The Neumann gap of a polyomino of 22 squares

· · · · A ·
· · · B C ·
· D E F G ·
H I J K L M
N O P Q R S
T · · U V ·

With ∂ψ/∂n = 0 on the boundary of these 22 unit squares, the continuum −∇² has λ₁ = 0. Bound λ₂. Where is its eigenfunction steepest?

Bounds are rounded outwards (lower ones down, upper ones up). Widths come from the printed bounds.

Let m be the mean of ψ on a square. Over adjacent pairs, Σ(m − m′)² ≤ ∫|∇ψ|², and the variance within the squares is at most ∫|∇ψ|²/π². Adding the variances between and within them gives 1/λ₂ ≤ 1/a + 1/π², where a is the gap of the squares' graph Laplacian.

Dropping CG, DI, EJ, GL, NO, OP, PQ, QR, RS and UV leaves a tree. Join every pair of squares by its path. By Cauchy–Schwarz, 22/a is at most the largest total length of the paths through one link.

link | smaller side | sizes | each side's summed distances to it | total length
JK | HIJNOPT | 7, 15 | 13, 31 | 7×15 + 15×13 + 7×31 = 517
FK | ABCDEFG | 7, 15 | 10, 34 | 7×15 + 15×10 + 7×34 = 493
IJ | HINOT | 5, 17 | 7, 47 | 5×17 + 17×7 + 5×47 = 439
KL | LMRSV | 5, 17 | 6, 40 | 5×17 + 17×6 + 5×40 = 387
HI | HNT | 3, 19 | 3, 65 | 3×19 + 19×3 + 3×65 = 309
BF | ABC | 3, 19 | 3, 53 | 3×19 + 19×3 + 3×53 = 273
HN | NT | 2, 20 | 1, 84 | 2×20 + 20×1 + 2×84 = 228
BC | AC | 2, 20 | 1, 72 | 2×20 + 20×1 + 2×72 = 204
LM | MS | 2, 20 | 1, 60 | 2×20 + 20×1 + 2×60 = 180
LR | RV | 2, 20 | 1, 60 | 2×20 + 20×1 + 2×60 = 180
EF | DE | 2, 20 | 1, 56 | 2×20 + 20×1 + 2×56 = 172
KQ | QU | 2, 20 | 1, 48 | 2×20 + 20×1 + 2×48 = 156
NT | T | 1, 21 | 0, 104 | 21 + 104 = 125
AC | A | 1, 21 | 0, 92 | 21 + 92 = 113
MS | S | 1, 21 | 0, 80 | 21 + 80 = 101
RV | V | 1, 21 | 0, 80 | 21 + 80 = 101
DE | D | 1, 21 | 0, 76 | 21 + 76 = 97
IO | O | 1, 21 | 0, 70 | 21 + 70 = 91
QU | U | 1, 21 | 0, 68 | 21 + 68 = 89
FG | G | 1, 21 | 0, 58 | 21 + 58 = 79
JP | P | 1, 21 | 0, 58 | 21 + 58 = 79

So a ≥ 2/47 and λ₂ ≥ 0.0423. The full Laplacian has the diagonal (1, 2, 3, 2, 3, 4, 3, 2, 4, 4, 4, 4, 2, 3, 3, 3, 4, 4, 2, 1, 2, 2). With 0.213 taken off it, the pivots are 0.787, 1.79, 0.957, 1.79, 2.23, 2.45, 0.717, 1.79, 2.46, 2.38, 1.72, −0.759, 3.10, 2.19, 2.13, 2.83, 4.24, 3.77, 0.941, 0.064, 1.49, 0.020. Only L's is negative, so a > 0.213 and λ₂ ≥ 0.208. From above, try a bilinear ψ with these corner values:

  ·   ·   ·   · −12 −12   ·
  ·   ·   ·  −8 −10 −11   ·
  ·   7   5  −4  −8  −9   ·
 14  10   5  −1  −6  −8  −9
 16  13   7   0  −5  −8  −9
 18  16   8  −1  −5  −7  −9
 20  20   ·  −4  −5  −6   ·

Summed from A to V, ∫|∇ψ|² = (16 + 112 + 30 + 96 + 360 + 160 + 28 + 112 + 220 + 268 + 156 + 40 + 6 + 76 + 322 + 388 + 124 + 40 + 16 + 64 + 60 + 16)/6 = 1355/3, ∫ψ² = (4564 + 2080 + 3264 + 1686 + 234 + 892 + 2176 + 6376 + 2866 + 406 + 402 + 1660 + 2604 + 8968 + 4516 + 634 + 334 + 1426 + 2458 + 12352 + 534 + 1198)/36 = 30815/18 and ∫ψ = −17/4. Without its mean, ψ gives λ₂ ≤ 0.264. On triangles of diameter h, Crouzeix–Raviart elements with Liu's correction, and conforming linear ones, give these lower and upper bounds:

h | edges | lower | upper | width/upper | time
1 | 145 | 0.226 | 0.263 | 14% | 7 ms
1/2 | 554 | 0.236 | 0.250 | 5.6% | 10 ms
1/4 | 2164 | 0.2398 | 0.2451 | 2.2% | 30 ms
1/8 | 8552 | 0.2413 | 0.2434 | 0.86% | 0.3 s (also bounding λ₃ to λ₆)

As the last mesh also gives λ₃ ≥ 0.369, the level is simple. An accurate trial state spends these percentages of its kinetic energy in each square, uncertified:

 ·  ·  ·  ·  1  ·
 ·  ·  ·  4  2  ·
 ·  4 10  7  2  ·
 3  9  9  6  2 <1
 5 11 12  6  2 <1
 2  ·  ·  2  1  ·

E, O and P take 33% of it, on 14% of the area.